Ising model on the hcp lattice, with J₁, J₁′, J₂, J₄ and J₄′

The infinite hcp lattice consists of the integer points (x, y, z) with x − y ≡ 0 mod 3 for even z and x − y ≡ 1 mod 3 for odd z, with metric R² = x² + xy + y² + 2z². Each site has a spin σ = ±1, and H = Σ J σᵢσⱼ, counting each pair once, with couplings labelled by symmetry class.

class | R² | example | pairs per site
1 | 3 | (0,0,0) to (1,1,0), Δz = 0 | 3
1′ | 3 | (0,0,0) to (1,0,1), Δz = ±1 | 3
2 | 6 | (0,0,0) to (0,2,1) | 3
4 | 9 | (0,0,0) to (2,1,1), Δz = ±1 | 6
4′ | 9 | (0,0,0) to (3,0,0), Δz = 0 | 3

Bound the ground-state energy per site, E₀, for (J₁, J₁′, J₂, J₄, J₄′) = (−12, −13, 7, 2, 13), (4, −3, −1, 1, 1), (3, 1, 1, 1, −2) and (8, 2, 3, 4, 2).

With spatial averages C = ⟨σᵢσⱼ⟩, the energy per site is E = 3J₁C₁ + 3J₁′C₁′ + 3J₂C₂ + 6J₄C₄ + 3J₄′C₄′. An inequality that holds in every state of a small cluster can be averaged over all the cluster's symmetry images. That makes it a linear constraint on these moments in any configuration, periodic or not. Below, a, b, c, … are the values on a cluster's sites, in order, and brackets give the classes of their pairs. Each step adds a constraint that the last optimum violates, and minimizes E again. The steps were picked from a wider search, with the final certificate known.

For (−12, −13, 7, 2, 13), E = −36C₁ − 39C₁′ + 21C₂ + 12C₄ + 39C₄′. Term by term, E ≥ −147 at the moments (C₁, C₁′, C₂, C₄, C₄′) = (1, 1, −1, −1, −1).
On the right triangle a (0,0,0), b (1,1,0), c (0,2,1) [ab in class 1; bc in 1′; ac in 2], ⟨(a−b+c)²⟩ = 3 − 2C₁ − 2C₁′ + 2C₂ ≥ 1, as the sum is odd, so L₁ = 1 − C₁ − C₁′ + C₂ ≥ 0. It was −2 at the last optimum; now linear programming gives E ≥ −105 at (1, 1, 1, −1, −1).
On the equilateral triangle a (0,0,0), b (3,0,0), c (0,3,0) [all pairs in class 4′], (a+b+c)² ≥ 1 gives L₂ = 1 + 3C₄′ ≥ 0. It was −2; now E ≥ −79 at (1, 1, 1, −1, −1/3).
On (0,0,0), (1,1,0), (0,−1,1) [ab in 1; ac in 1′; bc in 4], (b+c−a)² ≥ 1 gives L₃ = 1 − C₁ − C₁′ + C₄ ≥ 0. It was −2; now E ≥ −55 at (1, 1, 1, 1, −1/3).
On (0,0,0), (3,0,0), (1,0,1) [ac in 1′; bc in 2; ab in 4′], (a+b−c)² ≥ 1 gives L₄ = 1 − C₁′ − C₂ + C₄′ ≥ 0. It was −4/3; now E ≥ −51 at (1, 1/3, 1/3, 1/3, −1/3).
The certificate is E + 51 = 24L₁ + 12L₂ + 12L₃ + 3L₄, in which no term is negative. From above, a search of periodic cells suggests σ = −1 only where x − y ≡ 0, 1, 3, 4 mod 12 (8-site cell). Per cell 8 of 24, 4 of 24, 12 of 24, 24 of 48 and 16 of 24 pairs are antiparallel, and the moments are (1/3, 2/3, 0, 0, −1/3), so E₀ = −51.
Relative to the ordering energy (a uniformly random configuration’s energy minus this one’s), 51, the gap went 188%, 106%, 55%, 7.8%, 0, and dropping one constraint reopens it to 90% (L₁), 47% (L₂), 31% (L₃) or 7.8% (L₄). The simpler choice of σ = −1 only where x − y ≡ 0, 1, 3 mod 9 (6-site cell) has moments (1/9, 1/3, −1/9, −5/9, −1/3), so the certificate's nonzero terms are L₁ = 4/9 and L₄ = 4/9, and it lies 24·(4/9) + 3·(4/9) = 12 above the lower bound.

For (4, −3, −1, 1, 1), E = 12C₁ − 9C₁′ − 3C₂ + 6C₄ + 3C₄′. With L₁ to L₄, E ≥ −27 at (−1, 1, 1, −1, 1).
On (0,0,0), (1,1,0), (1,0,1) [ab in 1; ac, bc in 1′], (a+b−c)² ≥ 1 gives L₅ = 1 + C₁ − 2C₁′ ≥ 0. It was −2; now E ≥ −21 at (−1, 0, 1, −1, 0).
On (0,0,0), (−1,2,0), (2,1,1) [ab in 1; ac, bc in 4], (a+b+c)² ≥ 1 gives L₆ = 1 + C₁ + 2C₄ ≥ 0. It was −2; now E ≥ −15 at (−1, 0, 1, 0, 0).
On the sites of L₁, (a+b−c)² ≥ 1 gives L₇ = 1 + C₁ − C₁′ − C₂ ≥ 0. It was −1; now E ≥ −13 at (−1, 0, 0, 0, −1/3).
On (0,0,0), (1,1,0), (−1,2,0) [all pairs in class 1], (a+b+c)² ≥ 1 gives L₈ = 1 + 3C₁ ≥ 0. It was −2; now E ≥ −11 at (−1/3, 1/3, 1/3, −1/3, −1/3).
On a (0,0,0), b (1,1,0), c (−1,2,0), d (1,0,1), e (0,2,1) [ab, ac, bc, de in 1; ad, bd, be, ce in 1′; ae, cd in 2], ⟨(a+b+c−d−e)²⟩ = 5 + 8C₁ − 8C₁′ − 4C₂ ≥ 1, so L₉ = 1 + 2C₁ − 2C₁′ − C₂ ≥ 0. It was −2/3; now E ≥ −9 at (−1/3, 1/3, −1/3, −1/3, −1/3).
On a (2,−1,0), b (0,0,0), c (3,0,0), d (1,1,0), e (1,0,1) [ab, ac, ad, bd, cd in 1; ae, be, de in 1′; ce in 2; bc in 4′], ⟨(a+b+c+d−e)²⟩ = 5 + 10C₁ − 6C₁′ − 2C₂ + 2C₄′ ≥ 1, so L₁₀ = 2 + 5C₁ − 3C₁′ − C₂ + C₄′ ≥ 0. It was −2/3; now E ≥ −43/5 at (−1/15, 7/15, −1/15, −7/15, −1/3).
On a (2,−1,0), b (0,0,0), c (3,0,0), d (1,0,1), e (0,2,1) [ab, ac, de in 1; ad, bd in 1′; be, cd in 2; ae, ce in 4; bc in 4′], ⟨(a+b+c−d+e)²⟩ = 5 + 2C₁ − 4C₁′ + 4C₄ + 2C₄′ ≥ 1, so L₁₁ = 2 + C₁ − 2C₁′ + 2C₄ + C₄′ ≥ 0. It was −4/15; now E ≥ −25/3 at (−1/9, 1/3, 1/9, −4/9, −1/3).
The certificate is E + 25/3 = (1/3)L₂ + 2L₆ + 2L₉ + L₁₀ + L₁₁. Take σ = −1 only where 4x − y ≡ 0, 1, 4, 6, 9, 10 mod 18 (12-site cell). Per cell 20 of 36, 12 of 36, 16 of 36, 52 of 72 and 24 of 36 pairs are antiparallel, which matches the optimum, so E₀ = −25/3.
Relative to the ordering energy, 25/3, the gap went 224%, 152%, 80%, 56%, 32%, 8.0%, 3.2%, 0, and dropping one constraint reopens it to 1.5% (L₂), 32% (L₆), 8.0% (L₉), 8.0% (L₁₀) or 3.2% (L₁₁). For general couplings the multipliers are (3J₁′ + J₄ + 6J₄′ − J₁ − 8J₂)/6 on L₂, (J₁ + 3J₁′ − 4J₂ + 5J₄)/2 on L₆, J₄ − J₁ − 5J₂ on L₉, J₁ + 2J₂ − J₄ on L₁₀ and (4J₂ + J₄ − J₁ − 3J₁′)/2 on L₁₁. Varying J₄′ alone, the proof holds for J₄′ ≥ 2/3. Below 2/3 the structure is beaten by σ = +1 only where 2x − 4y + 7z ≡ 0, 1, 2, 3, 6, 11 mod 14 (14-site cell), with moments (−1/7, 3/7, −1/7, −3/7, −1/7).

For (3, 1, 1, 1, −2), E = 9C₁ + 3C₁′ + 3C₂ + 6C₄ − 6C₄′. With L₁ to L₁₁, E ≥ −17 at (−1/3, −1, −1, −1/3, 1).
On (0,0,0), (2,1,1), (0,2,1) [bc in 1; ac in 2; ab in 4], (a+b+c)² ≥ 1 gives L₁₂ = 1 + C₁ + C₂ + C₄ ≥ 0. It was −2/3; now E ≥ −15 at (−1/3, −1, −1/3, −1/3, 1).
On the sites of L₅, (a+b+c)² ≥ 1 gives L₁₃ = 1 + C₁ + 2C₁′ ≥ 0. It was −4/3; now E ≥ −13 at (−1/3, −1/3, −1/3, −1/3, 1).
On the sites of L₉, ⟨(a+b+c+d+e)²⟩ = 5 + 8C₁ + 8C₁′ + 4C₂ ≥ 1, so L₁₄ = 1 + 2C₁ + 2C₁′ + C₂ ≥ 0. It was −2/3; now E ≥ −12 at (−1/3, 0, −1/3, −1/3, 1).
On (0,0,0), (0,3,0), (1,0,1) [ac in 1′; bc in 4; ab in 4′], (b+c−a)² ≥ 1 gives L₁₅ = 1 − C₁′ + C₄ − C₄′ ≥ 0. It was −1/3; now E ≥ −11 at (−1/3, −1/3, 1/3, −1/3, 1).
On (0,0,0), (3,0,0), (0,2,1) [ac in 2; bc in 4; ab in 4′], (b+c−a)² ≥ 1 gives L₁₆ = 1 − C₂ + C₄ − C₄′ ≥ 0. It was −2/3; now E ≥ −31/3 at (−1/3, −1/9, −1/9, −1/3, 7/9).
The certificate is E + 31/3 = (1/3)L₈ + 4L₁₄ + 5L₁₅ + L₁₆. Take σ = −1 only where 2x + 3z ≡ 0, 2, 5 mod 6 (6-site cell). Per cell 12 of 18, 10 of 18, 10 of 18, 20 of 36 and 0 of 18 pairs are antiparallel, and the moments are (−1/3, −1/9, −1/9, −1/9, 1), so E₀ = −31/3.
Relative to the ordering energy, 31/3, the gap went 65%, 45%, 26%, 16%, 6.5%, 0, and dropping one constraint reopens it to 1.6% (L₈), 26% (L₁₄), 16% (L₁₅) or 6.5% (L₁₆). The simpler choice of σ = −1 only where z ≡ 0 mod 2 (2-site cell) has moments (1, −1, −1, −1, 1), so the certificate's nonzero term is L₈ = 4, and it lies (1/3)·4 = 4/3 above the lower bound.

For (8, 2, 3, 4, 2), E = 24C₁ + 6C₁′ + 9C₂ + 24C₄ + 6C₄′. With L₁ to L₁₆, E ≥ −21 at (−1/3, 0, −1/3, −1/3, −1/3).
On a (2,−1,0), b (0,0,0), c (3,0,0), d (1,1,0), e (−1,2,0), f (2,2,0), g (0,3,0), k (3,−1,1), l (1,0,1), m (−1,1,1), o (2,1,1), p (0,2,1), r (1,3,1), add these lines, whose means follow the arrows:
  4(lo + lp + op) + 3(ab + cf + eg) + 2(ac + be + fg) + ad + bd + cd + de + df + dg + kl + ko + lm + mp + or + pr → 39C₁
  ak + al + bl + bm + ck + co + em + ep + fo + fr + gp + gr → 12C₁′
  3(ao + bp + cl + el + fp + go) → 18C₂
  4(ap + bo + cp + eo + fl + gl) + am + bk + cr + er + fk + gm → 30C₄
  2(kp + lr + mo) + ae + af + bc + bg + cg + ef → 12C₄′
Over 2¹³ states the least sum is −21, so L₁₇ = 7 + 13C₁ + 4C₁′ + 6C₂ + 10C₄ + 4C₄′ ≥ 0. It was −4; now E ≥ −15 at (−1/3, −1/3, 1/3, −1/3, 0).
The certificate is E + 15 = (9/2)L₆ + (3/2)L₁₇. Take σ = −1 only where y ≡ 0, 1 mod 4 (8-site cell). Per cell 16 of 24, 8 of 24, 16 of 24, 32 of 48 and 8 of 24 pairs are antiparallel, and the moments are (−1/3, 1/3, −1/3, −1/3, 1/3), so E₀ = −15.
Relative to the ordering energy, 15, the gap went 40%, 0, and dropping one constraint reopens it to 23% (L₆) or 40% (L₁₇). The simpler choice of σ = −1 only where x − y ≡ 0, 1, 3 mod 9 (6-site cell) has moments (1/9, 1/3, −1/9, −5/9, −1/3), so the certificate's nonzero term is L₁₇ = 20/9, and it lies (3/2)·(20/9) = 10/3 above the lower bound.

The searches whose results were kept took 1 s.